Three spin-½ fermions in a triple well, in one dimension

Three spin-½ fermions (ħ = m = 1) move in the continuum on the whole line, in the potential v(x) = −6/cosh²((x + 3)/0.75) − 5/cosh²(x/0.75) − 5/cosh²((x − 3)/0.75). They have the Gaussian repulsion w(r) = 0.5 exp(−4r²). E is the lowest doublet, and E′ the lowest quartet.

Bounds, including those on v and orbital energies, are rounded outwards (lower ones down, upper ones up). Gaps come from the printed numbers.

Cutting the line at ±7 with Neumann conditions can only lower E, and v ≥ −0.001 outside. With one, two or three particles out there, their repulsion dropped and the rest bounded as below, the energy is at least −7.951 − 0.001 = −7.952, −4.106 − 2 × 0.001 = −4.108 or −3 × 0.001 = −0.003. So a lower bound for |x| < 7 holds on the whole line, up to −7.952.

Inside the cuts, orbitals 1 to 4 have energies of at least −4.106, −3.331, −3.294, −1.266. Dropping w gives E ≥ −2 × 4.106 − 3.331 = −11.543.

A preliminary trial state gives E ≤ −11.27. Bazley's inequality w ≥ P[P(w + c)⁻¹P]⁻¹P − c holds for any projection P and shift c > 0. If P keeps the orbital products with energy under the cutoff −11.27 + 3c, all others stay at or above −11.27, and a finite matrix gives the bound. Projected singly, the pairs in the orbitals (1,1,2), even or odd under exchange, would trade means for harmonic means:
pair | number | ⟨w⟩ | 1/⟨1/(w + 0.15)⟩ − 0.15
(1,1) even | 1 | 0.265 | 0.175
(1,2) odd | 1.5 | 0.00021 − 0.00015 ≈ 0.00006 | 0.00004
(1,2) even | 0.5 | 0.00021 + 0.00015 ≈ 0.00036 | 0.00013
First order is about −11.543 + 0.265 + 1.5 × 0.00006 + 0.5 × 0.00036 ≈ −11.278. The cutoff −10.82 keeps two doublets and gives −11.367. The best trial state's main configurations in the first eight orbitals have these uncertified weights.
orbitals | energy | in that matrix's lowest state | in the best trial state
(1,1,2) | −2 × 4.106 − 3.331 = −11.543 | 1.0000 | 0.9992
all others | – | under 0.0005 | 0.0008

Rayleigh–Ritz with walls at ±7 gives upper bounds, and gaps are relative to w's effect, 0.263.
c | cutoff | Neumann states | lower | upper | gap | time
0.15 | −10.82 | 2 | −11.367 | −11.276 | 35% | 40 ms
0.3 | −10.37 | 6 | −11.338 | −11.276 | 24% | 40 ms
1 | −8.27 | 19 | −11.302 | −11.276 | 9.9% | 40 ms
2 | −5.27 | 109 | −11.2869 | −11.2785 | 3.2% | 70 ms
3 | −2.27 | 347 | −11.2834 | −11.2793 | 1.6% | 0.14 s
5 | 3.73 | 1322 | −11.2811 | −11.2799 | 0.46% | 1.0 s
So −11.2811 ≤ E ≤ −11.2799. Removing particles in turn (the least spin is lowest, by Lieb–Mattis) leaves two particles in [−7.95034, −7.95030], costing 3.32956 to 3.33080, then one particle in [−4.10545, −4.10544], costing 3.84485 to 3.84490.

The same method encloses the other state.
state | bound without w (inside the cuts) | main orbitals and weight | lower | upper | minus E
lowest quartet | −10.731 | (1,2,3), over 99% | −10.729420 | −10.729406 | [0.550480, 0.551694]

Other repulsions give:
w | E | E′ − E
0.05 exp(−4r²) | [−11.51472, −11.51466] | [0.78508, 0.78515]
0.125 exp(−4r²) | [−11.47535, −11.47506] | [0.74551, 0.74581]
0.25 exp(−4r²) | [−11.4105, −11.4094] | [0.67989, 0.68100]
0.75 exp(−4r²) | [−11.1597, −11.1511] | [0.42177, 0.43039]